An infinite chain with unequal bonds of HCl, with a cell of 6.4 bohr and model ions

The chain runs along x with period a = 6.4 bohr, and each cell holds H at (0, 0, 0) and Cl at (0.4, 0, 0), given as (x/a, y, z) with y and z in bohr. The atoms are clamped model ions, with Z = 1, r_c = 0 for H (a bare nucleus), and Z = 7, r_c = 0.74 for Cl. They repel as point charges, and attract an electron by −Z[erf(2r/r_c + 2) + erf(2r/r_c − 2)]/2r. Electrons, N = 8 per cell, move in all of three-dimensional space with kinetic energy p²/2 and repulsion 1/r (atomic units). Bound the ground-state energy per cell, e, in the limit of long periodic supercells.

Bounds are rounded outwards (lower ones down, upper ones up). Gaps and percentages come from the printed numbers.

From below. Replace the repulsion by erf(r/s)/r with s = 1.3, which is smaller and has a positive Fourier transform. Its energy then lies above its tangent at any reference charge (Onsager). Neutralize each ion by Gaussian clouds ∝ exp(−r²/w²), with the charges H 0.6 (w = 0.83) + 0.4 (w = 2.7); Cl 3.8 (w = 1.6) + 3.2 (w = 1.5). The electrons become independent, and a cloud of charge q adds q erf(r/√(w² + s²))/r to its ion's potential, which makes it short-ranged:

r | 0.4 | 0.8 | 2 | 4
H | −1.9 | −0.70 | −0.089 | −0.0059
Cl | 2.2 | −1.5 | −0.57 | −0.0093

The constants per cell are −N/(s√π) = −3.472 for the electrons' self-energy, −11.051 for the clouds', and 0.568 from the leftover repulsions Σqq′ erfc(d/√(w² + w′² + s²))/d between sites at distance d. They come from these pairs, at unrounded d:

pair | d | number per cell | energy
H–Cl | 2.560 | 1 | 0.471
H–Cl | 3.840 | 1 | 0.093
Cl–Cl | 6.400 | 1 | 0.003
others | – | – | 0.001

Neumann walls can only lower the levels, so cut space at a centred tube of cross-section 9 × 9. Outside it the potential exceeds −0.0058, so nothing there lies below the Fermi level, −0.189. Each screened ion's potential is negative from the walls on, so adding its mirror images lowers the potential inside and makes it periodic. Those bands are certified with 4432 cosine and plane waves, where a Schur complement for the others costs 0.013, and on 16 k-points, where concavity in k costs 0.0038. With both allowances they sum to at least −3.121, and the occupied ones, with all but the farthest waves' part of that complement, are:

band | parity | near k = 0 | sampled range | electrons | energy
1 | even in y, even in z | −0.819 | −0.819 to −0.803 | 2 | −1.622
2 | even in y, even in z | −0.281 | −0.401 to −0.281 | 2 | −0.693
3 | even in y, odd in z | −0.209 | −0.209 to −0.189 | 2 | −0.399
4 | odd in y, even in z | −0.209 | −0.209 to −0.189 | 2 | −0.399
The energies total −3.113. Concavity, the farthest waves and rounding take off another 0.008.

From above. Take Bloch orbitals that vanish on the walls (3881 waves, periodic parts frozen around each of 6 k-points). Confining the electric field to the tube can only raise its energy (Thomson), which bounds the electrostatics by an Ewald sum over mirror images, whose cores only repel. The freezing damps exchange at separation r by no more than a factor 1 − (r/21)², and what lies beyond is negative and dropped.

trial state | kinetic | ions and Hartree ≤ | exchange ≤ | e ≤ | time
unpolarized | 5.319 | −16.962 | −2.806 | −14.44 | 4 s

The lower bound depends on the clouds as follows, each with its own s. The sums list the three constants in the order above, and gaps are relative to the trial state's exchange energy.

clouds | s | constants + bands | e ≥ | gap to −14.44, over 2.806 | time
points (w = 0) | 2.1 | −2.149 − 13.433 + 0.249 − 3.622 | −18.96 | 161% | 45 s
H 1 (w = 1.4); Cl 7 (w = 1.6) | 1.3 | −3.472 − 10.832 + 0.457 − 3.234 | −17.09 | 94% | 37 s
H 0.6 (w = 0.83) + 0.4 (w = 2.7); Cl 3.8 (w = 1.6) + 3.2 (w = 1.5) | 1.3 | −3.472 − 11.051 + 0.568 − 3.121 | −17.08 | 94% | 37 s

At fixed clouds, s trades two losses, measured here in the best trial state: the dropped repulsion erfc(r/s)/r, mirror images included, and the energy of the density's fluctuations about its mean.

s | dropped repulsion | fluctuations | constants + bands | e ≥
0.59 | 0.238 | 5.05 | −7.650 − 12.421 + 0.430 − 0.841 | −20.49
0.91 | 0.563 | 2.58 | −4.960 − 11.873 + 0.479 − 1.479 | −17.84
1.3 | 1.12 | 1.37 | −3.472 − 11.051 + 0.568 − 3.121 | −17.08
1.6 | 1.64 | 0.918 | −2.821 − 10.376 + 0.661 − 4.707 | −17.25
2 | 2.40 | 0.580 | −2.257 − 9.489 + 0.814 − 6.965 | −17.90

The walls can also be moved in. The spreads are the electrons' uncertified rms y and z.

tube | potential outside ≥ | e ≥ (Neumann) | spread | e ≤ (Dirichlet) | spread
5 × 5 | −0.28 | −17.97 | 1.14, 1.14 | −13.31 | 0.925, 0.925
7 × 7 | −0.042 | −17.18 | 1.18, 1.18 | −14.30 | 1.07, 1.07
9 × 9 | −0.0058 | −17.08 | 1.17, 1.17 | −14.44 | 1.14, 1.14

So −17.08 ≤ e ≤ −14.44, a gap of 0.330 per electron. Per cell it is 94% of the trial exchange energy and 18% of the upper bound's size. Narrowing the tube to 5 × 5 costs 0.89 below and 1.13 above. At s = 1.3 the two losses make up 42.4% and 51.9% of the gap, and the band sum's allowances 0.6%, which leaves 5.1% for the rest.